The order of the levels of a power plus a logarithm

In the continuum in three dimensions, H = −∇² + V(r) (ħ = 1, mass ½), with V(r) = √r + 4 ln r. A level's label starts with its number of radial nodes plus one. In what order do the lowest levels come, and how short a proof does each step have?

Bounds are rounded outwards (lower ones down, upper ones up), and each staircase's heights away from the curve that it bounds, sometimes with an extra margin. Gaps between levels come from the printed numbers.

At a fixed energy ε, w = √r times the radial function obeys w″ = Qw in the variable ln r, with Q = (ℓ + ½)² + r²(V − ε). By Sturm's theorem its zeros count the sector's levels below ε, and raising Q can only remove zeros. So a staircase above Q can prove that one level is below ε, and a staircase below Q that the next is above. The table lists consecutive levels from a validated integration, with the running number of states, not counting spin. It then gives the uncertified kinetic energy, the gap to the next level, between the middles of their intervals and relative to the lower one's kinetic energy, a separating ε, and the fewest steps found for the two staircases, with at most 60 each and round radii.

level | E between | states | ⟨T⟩ | gap | ε | steps
1s | 2.352 and 2.353 | 1 | 2.23 | 121% | 4 | 5 + 3
1p | 5.044 and 5.045 | 4 | 2.31 | 43% | 5.5 | 10 + 13
2s | 6.035 and 6.036 | 5 | 2.35 | 31% | 6.4 | 22 + 5
1d | 6.775 and 6.776 | 10 | 2.37 | 29% | 7.1 | 11 + 13
2p | 7.461 and 7.462 | 13 | 2.40 | 25% | 7.8 | 18 + 6
1f | 8.0649 and 8.0650 | 20 | 2.42 | 3.6% | – | none found
3s | 8.1509 and 8.1510 | 21 | 2.43 | 18% | 8.4 | 38 + 21
2d | 8.595 and 8.596 | 26 | 2.44 | 21% | 8.9 | 16 + 6
1g | 9.099 and 9.100 | 35 | 2.46 | – | – | –

Two of these pairs of staircases are written out below. On a step of height ±k², let a be k times its length in ln r. Then y = w′/w becomes k(y + k tanh a)/(k + y tanh a) for +k², and k(y − k tan a)/(k + y tan a) for −k². A finite first step starts w at y = k, and the last step adds a zero if it's entered with y < −k. A wall is an infinitely high step, which starts w at zero or ends the count. Each row gives the radius where a step ends, its height (proved in interval arithmetic), a, the new y and the zeros so far. The proof itself uses unrounded a and y.

For 1d < 7.1, Q = 6.25 − 7.1r² + r^(5/2) + 4r² ln r, and a staircase above Q must give at least one zero:
r | height | a | y | zeros
0.79 | 6.26 | – | 2.502 | 0
1.1 | 1.79 | 0.4429 | 1.720 | 0
1.35 | −0.61 | 0.1599 | 1.176 | 0
1.6 | −2.38 | 0.2621 | 0.6329 | 0
1.85 | −3.87 | 0.2856 | 0.05050 | 0
2.6 | −4.97 | 0.7587 | −2.020 | 0
2.95 | −2.93 | 0.2162 | −3.233 | 0
3.3 | 0.73 | 0.09579 | −4.935 | 0
3.8 | 8.99 | 0.4230 | −10.91 | 0
5.2 | 54.25 | 2.310 | 8.153 | 1
∞ | wall | – | – | 1

For 2p > 7.1, Q = 2.25 − 7.1r² + r^(5/2) + 4r² ln r, and a staircase below Q must give at most one zero:
r | height | a | y | zeros
0.33 | 1.05 | – | 1.025 | 0
0.48 | 0.09 | 0.1124 | 0.7656 | 0
0.61 | −0.84 | 0.2197 | 0.4728 | 0
0.73 | −1.75 | 0.2376 | 0.1403 | 0
0.84 | −2.61 | 0.2268 | −0.2279 | 0
0.98 | −3.7 | 0.2965 | −0.8462 | 0
1.15 | −4.99 | 0.3573 | −1.957 | 0
1.35 | −6.39 | 0.4053 | −4.555 | 0
2.9 | −9.68 | 2.379 | −0.6592 | 1
3.3 | −7.33 | 0.3498 | −1.808 | 1
3.8 | −3.28 | 0.2555 | −3.085 | 1
4.4 | 4.98 | 0.3272 | −4.225 | 1
∞ | 20.13 | – | k ≈ 4.487 | 1

For 2p < 7.8, Q = 2.25 − 7.8r² + r^(5/2) + 4r² ln r, and a staircase above Q must give at least two zeros:
r | height | a | y | zeros
0.36 | 2.3 | – | 1.517 | 0
0.5 | 0.8 | 0.2938 | 1.194 | 0
0.6 | −0.2 | 0.08154 | 0.9500 | 0
0.73 | −1 | 0.1961 | 0.6321 | 0
0.83 | −2.1 | 0.1860 | 0.3321 | 0
0.94 | −3 | 0.2156 | −0.04529 | 0
1.05 | −4 | 0.2213 | −0.4979 | 0
1.15 | −5 | 0.2034 | −1.005 | 0
1.3 | −5.9 | 0.2978 | −2.006 | 0
2.15 | −7.2 | 1.350 | 5.992 | 1
3 | −12.8 | 1.192 | −0.5750 | 1
3.3 | −10.9 | 0.3147 | −1.749 | 1
3.6 | −7.8 | 0.2430 | −2.890 | 1
3.9 | −3.5 | 0.1497 | −4.136 | 1
4.3 | 4.3 | 0.2025 | −6.186 | 1
4.9 | 20.8 | 0.5957 | −13.60 | 1
6.4 | 90.6 | 2.542 | 10.21 | 2
∞ | wall | – | – | 2

For 1f > 7.8, Q = 12.25 − 7.8r² + r^(5/2) + 4r² ln r, and a staircase below Q must give no zeros:
r | height | a | y | zeros
1.25 | 3.2 | – | 1.789 | 0
1.6 | 0.33 | 0.1418 | 1.300 | 0
1.95 | −1.95 | 0.2762 | 0.7151 | 0
3.6 | −3.75 | 1.187 | −2.132 | 0
4.5 | 2.15 | 0.3272 | −3.089 | 0
∞ | 19.08 | – | k ≈ 4.368 | 0